Relaxation rate of a kinetically constrained three-state chain

In equilibrium the sites of an infinite chain independently hold 0, 1 or 2, with probabilities 1/2, 1/4 and 1/4. Site i is redrawn at rate 1 in the surroundings 0·0, 0·1, 1·0, 1·1, 2·1 (the dot is site i), and is frozen otherwise. Bound the generator's gap Δ.

All bounds are rounded outwards (lower ones down, upper ones up). The percentage after “at least” comes from the printed bounds, and is rounded down.

Minus the generator is H = Σhᵢ, where hᵢ = g(1 − average over site i), and the rate g depends on the context, which is written with a dot for that site. A site with 1 on its right is always mobile, so that string can spread to free any site, and only constants are invariant.

On 2 free sites (in parentheses) between fixed ones, the slowest blocks of H are
2(00,01,02,10,11,12,21)0: [[2,−1,−1,0,0,0,0], [−2,5,−1,0,−1,0,−1], [−2,−1,3,0,0,0,0], [0,0,0,2,−1,−1,0], [0,−2,0,−2,6,−1,−1], [0,0,0,−2,−1,3,0], [0,−2,0,0,−1,0,3]]/4, characteristic polynomial x(x − 1)²(16x² − 32x + 13)(4x² − 8x + 1), eigenvalues 0, (2 − √3)/2, (4 − √3)/4, 1 (×2), (4 + √3)/4, …
2(00,01,02,10,11,12,20,21,22)1: [[2,−1,−1,0,0,0,0,0,0], [−2,5,−1,0,−1,0,0,−1,0], [−2,−1,3,0,0,0,0,0,0], [0,0,0,2,−1,−1,0,0,0], [0,−2,0,−2,6,−1,0,−1,0], [0,0,0,−2,−1,3,0,0,0], [0,0,0,0,0,0,2,−1,−1], [0,−2,0,0,−1,0,−2,6,−1], [0,0,0,0,0,0,−2,−1,3]]/4, characteristic polynomial x(x − 1)⁴(4x² − 8x + 1)², eigenvalues 0, (2 − √3)/2 (×2), 1 (×4), (2 + √3)/2 (×2)

Upper bounds. A test function Σₓe^(ikx)uₓ gives Δ ≤ f/S, its Dirichlet form over its variance, per site. Below, [w] is 1 where the string w occurs and 0 elsewhere. For u = [220] at k = π/2, f sums probability × rate × |change|² over one direction of each move that contributes: 22(1→0)1 1/256 × 1/2 × 1; 22(2→0)1 1/256 × 1/2 × 1. S is the Fourier sum of the covariances at all distances. The best few distinct bounds from each length of string, with k the best multiple of π/2 or π/3 for each u:
u | mean | covariance at distance 0, 1, … | k | S | f | Δ ≤
[0] | 1/2 | 1/4 | 0 | 1/4 | 5/32 | 5/8
[02] | 1/8 | 7/64, −1/64 | π | 9/64 | 9/128 | 1/2
[22] | 1/16 | 15/256, 3/256 | 0 | 21/256 | 3/256 | 1/7
[022] | 1/32 | 31/1024, −1/1024, −1/1024 | π/2 | 33/1024 | 3/512 | 2/11
[220] | 1/32 | 31/1024, −1/1024, −1/1024 | π/2 | 33/1024 | 1/256 | 4/33
Optimizing u on 1, 2, 3, 4, 5 sites (2, 6, 18, 54, 162 parameters, 0.07 s) gives Δ ≤ 5/8, 0.120, 0.0361, 0.0242, 0.0202 at k = 0.

Lower bounds. Let εₘ be the least nonzero level of m consecutive terms with the worst fixed boundary. Terms more than 1 apart commute, so their products are ≥ 0, and ‖h‖ ≤ 1. Squaring the block and adding its translates, as Knabe did, then gives Δ ≥ (mεₘ − 1)/(m − 1), which no length below makes positive. More flexibly, a semidefinite program makes Σᵢⱼhᵢhⱼ/(m − |i − j|) − γΣhᵢ/m + Y⊗1 − 1⊗Y ≥ 0 on the block, where Y acts on the excited states of m − 1 terms, within each class of strings that they connect. Over all translates Y cancels and only distant products are missing, so H² ≥ γH and Δ ≥ γ.
m | largest matrix | εₘ ≥ | that boundary | unknowns in Y | γ | seconds
2 | 9 | 0.1339 | 2…0 | 15 | fails (≈ −0.40) | 0.02
3 | 27 | 0.0418 | 2…1 | 200 | fails (≈ −0.025) | 0.07
4 | 81 | 0.0284 | 2…1 | 2012 | none | 2
5 | 243 | 0.0224 | 2…1 | – | not run | 0.1

So Δ ≤ 0.0202, and none of these lower bounds is positive. The level ε₅ exceeds Δ by at least 10%.